Error bounds on the electron repulsion of methyllithium

Methyllithium, H₃CLi, has C–Li in that order along the threefold axis z, and one H in the yz plane. It has C–H = 1.11 Å, C–Li = 1.97 Å and ∠HCLi = 113°. Ĥ is the Coulomb Hamiltonian of 8 electrons (4 more are frozen) in 8 orbitals: 3a₁² 1e⁴ 4a₁² of Hartree–Fock (RHF) in cc-pVDZ, and the span of their 4 most occupied MP2 natural virtuals. Its rounded integrals define a finite-basis problem, not the continuum one. Energies are in mEh, with totals counted from E(RHF) = −47.021 Eh. The Fock levels are 3a₁ −818 (53% on C), 1e −447 (52% on C), 4a₁ −284 (78% on C), 5a₁ 579, 2e 655 (52% on H) and 6a₁ 700. Percentages are uncertified weights of orbitals on sets of like atoms and, below, of vectors in excitations i → a of the RHF determinant (only the largest are listed).

ψ is the lowest of 924 ¹A′ states (in Cs), and A is the electron repulsion, Σ1/r_ij over pairs of the 8 active electrons (in Eh). Operators are projected on these states. Enclose ⟨A⟩ in ψ from the means E, a and standard deviations σ, Δ of Ĥ, A in trial states φ: configuration interaction truncated by excitation rank. A sharp floor under the second level may be used. Bounds are rounded outwards. Widths are taken from the printed bounds; other table entries, intermediate steps and diagnostics use unrounded values.

As an exception, ratios quoted in the text come from the printed numbers. Bounds on sin θ and the margin after ± are rounded up, and the worst-case cos θ down.

On the ¹A′ states, verified factorizations give A₋ = 8.3 ≤ A ≤ A₊ = 19.1. The determinant's Δ² = 1.77² is 38% 1e → 2e, 35% 4a₁ → 5a₁ and 18% 3a₁ → 6a₁, and its σ² = 391² is 23% 1e² → 2e², 19% 1e 4a₁ → 5a₁ 2e and 18% 3a₁ 1e → 2e 6a₁. The second ¹A′ level (93% 4a₁ → 2e), rounded down, is β = 494. A verified Cholesky factorization of Ĥ − β plus a rank-one term proves that only ψ lies below it (this step needs the whole matrix, and is not timed below).

Write ψ = φ cos θ + χ sin θ, with χ ⊥ φ. Any admixture of levels above β adds to the spread of φ's energy, so (Temple, Eckart) tan θ ≤ σ/(β − E), which for CISD is 112.7/(494 + 79.2): at worst, sin θ = 0.193 and cos θ = 0.9811. If B ⪰ 0 has mean b in φ, Cauchy–Schwarz gives ⟨B⟩ ≥ ⟨ψ|B|φ⟩²/b ≥ (b cos θ − Δ sin θ)²/b for a positive bracket (Weinhold). Here a = 11.63 and Δ = 1.438. For B = A − 8.3 the bracket is 3.33×0.9811 − 1.438×0.193 = 2.99, so ⟨A⟩ ≥ 8.3 + 2.99²/3.33 ≈ 10.9. For B = 19.1 − A the bracket is 7.47×0.9811 − 1.438×0.193 = 7.05, so ⟨A⟩ ≤ 19.1 − 7.05²/7.47 ≈ 12.5. Without Δ, the bound a ± (A₊ − A₋) sin θ = 11.63 ± 2.09 is 2.6 times as wide.

The same steps for each trial state, with the milliseconds taken to find it, give:
φ | dimension | ms | E | σ | a | Δ | sin θ ≤ | lower | upper
RHF | 1 | <0.1 | 0.0 | 391 | 11.74 | 1.77 | 0.621 | 9.0 | 16.2
CISD | 87 | 0.6 | −79.2 | 113 | 11.63 | 1.44 | 0.193 | 10.9 | 12.5
CISDT | 299 | 5 | −79.5 | 108 | 11.61 | 1.44 | 0.186 | 10.9 | 12.4
CISDTQ | 625 | 26 | −82.9 | 21.4 | 11.61 | 1.40 | 0.0371 | 11.50 | 11.73
CISDTQ5 | 837 | 66 | −83.0 | 17.0 | 11.61 | 1.40 | 0.0295 | 11.52 | 11.70
CISDTQ56 | 913 | 80 | −83.0 | 2.65 | 11.607 | 1.40 | 0.00459 | 11.594 | 11.621

The RHF value, 11.7367, is first excluded by CISDTQ, and CISDTQ56 proves that correlation in this space lowers ⟨A⟩ by 0.115 to 0.143 Eh. The width at CISDTQ56 is 21% of 0.130, the distance from RHF's 11.737 to the uncertified true 11.607.

Diagonalization (uncertified) gives E₀ = −83.01 and ⟨A⟩ = 11.6070, and locates the slack. For some of the trial states, the table compares the bound on sin θ that an exact E₀ would allow with the true value, and then shows what the error χ is made of and how much it changes ⟨A⟩:
φ | E − E₀ | Eckart's √((E − E₀)/(β − E₀)) | true sin θ | χ | unsigned cosine of χ and (A − a)φ | linear term, sin 2θ ⟨χ, Aφ⟩ | ⟨A⟩ − a
CISD | 3.8 | 0.081 | 0.036 | 83% quadruples | 0.22 | −0.023 | −0.022
CISDT | 3.5 | 0.078 | 0.034 | 91% quadruples | 0.068 | −0.0066 | −0.0066
CISDTQ | 0.095 | 0.013 | 0.0046 | 57% 6-fold excitations | 0.13 | −0.0017 | −0.0016
CISDTQ5 | 0.059 | 0.011 | 0.0035 | 95% 6-fold excitations | 0.0050 | −4.9×10⁻⁵ | −4.8×10⁻⁵
CISDTQ56 | 0.0012 | 0.0015 | 0.00045 | 80% 7-fold excitations | 0.027 | −3.5×10⁻⁵ | −3.4×10⁻⁵

At CISDT, the bound on sin θ is 5.5 times the truth: it allows for an error only 577 above E₀, while the root-mean-square excitation is 3180. For CISDT, (A − a)φ is 86% singles and χ mainly quadruples, and taking the two as parallel overstates the linear term 15-fold.

With CISDTQ56's sin θ ≤ 0.00459, other observables are bounded too:
observable | range | RHF | a | Δ | lower | upper
C–H midpoint density, the density of all electrons halfway between those nuclei, averaged over the 3 such bonds (in a₀⁻³) | [0.001, 0.443] | 0.2594 | 0.2600 | 0.0780 | 0.2592 | 0.2608
quadrupole moment Θ_zz, ½Σq(3z² − r²) over all charges q, about the centre of nuclear charge (in ea₀²) | [1.9, 13.9] | 7.965 | 7.962 | 1.60 | 7.947 | 7.977

Varying C–Li, with new orbitals, CISDTQ56 gives:
C–Li | β − E | σ | sin θ ≤ | range | a | Δ | lower | upper
1.70 Å | 576 | 2.21 | 0.00384 | [8.6, 19.1] | 11.760 | 1.39 | 11.748 | 11.771
1.97 Å | 577 | 2.65 | 0.00459 | [8.3, 19.1] | 11.607 | 1.40 | 11.594 | 11.621
2.30 Å | 493 | 3.03 | 0.00615 | [8, 19] | 11.436 | 1.41 | 11.418 | 11.455
2.70 Å | 394 | 3.30 | 0.00840 | [7.7, 18.8] | 11.245 | 1.42 | 11.221 | 11.270
3.20 Å | 300 | 3.44 | 0.0115 | [7.4, 18.5] | 11.013 | 1.41 | 10.980 | 11.047

So ⟨A⟩ falls at each step from 1.70 Å to 3.20 Å.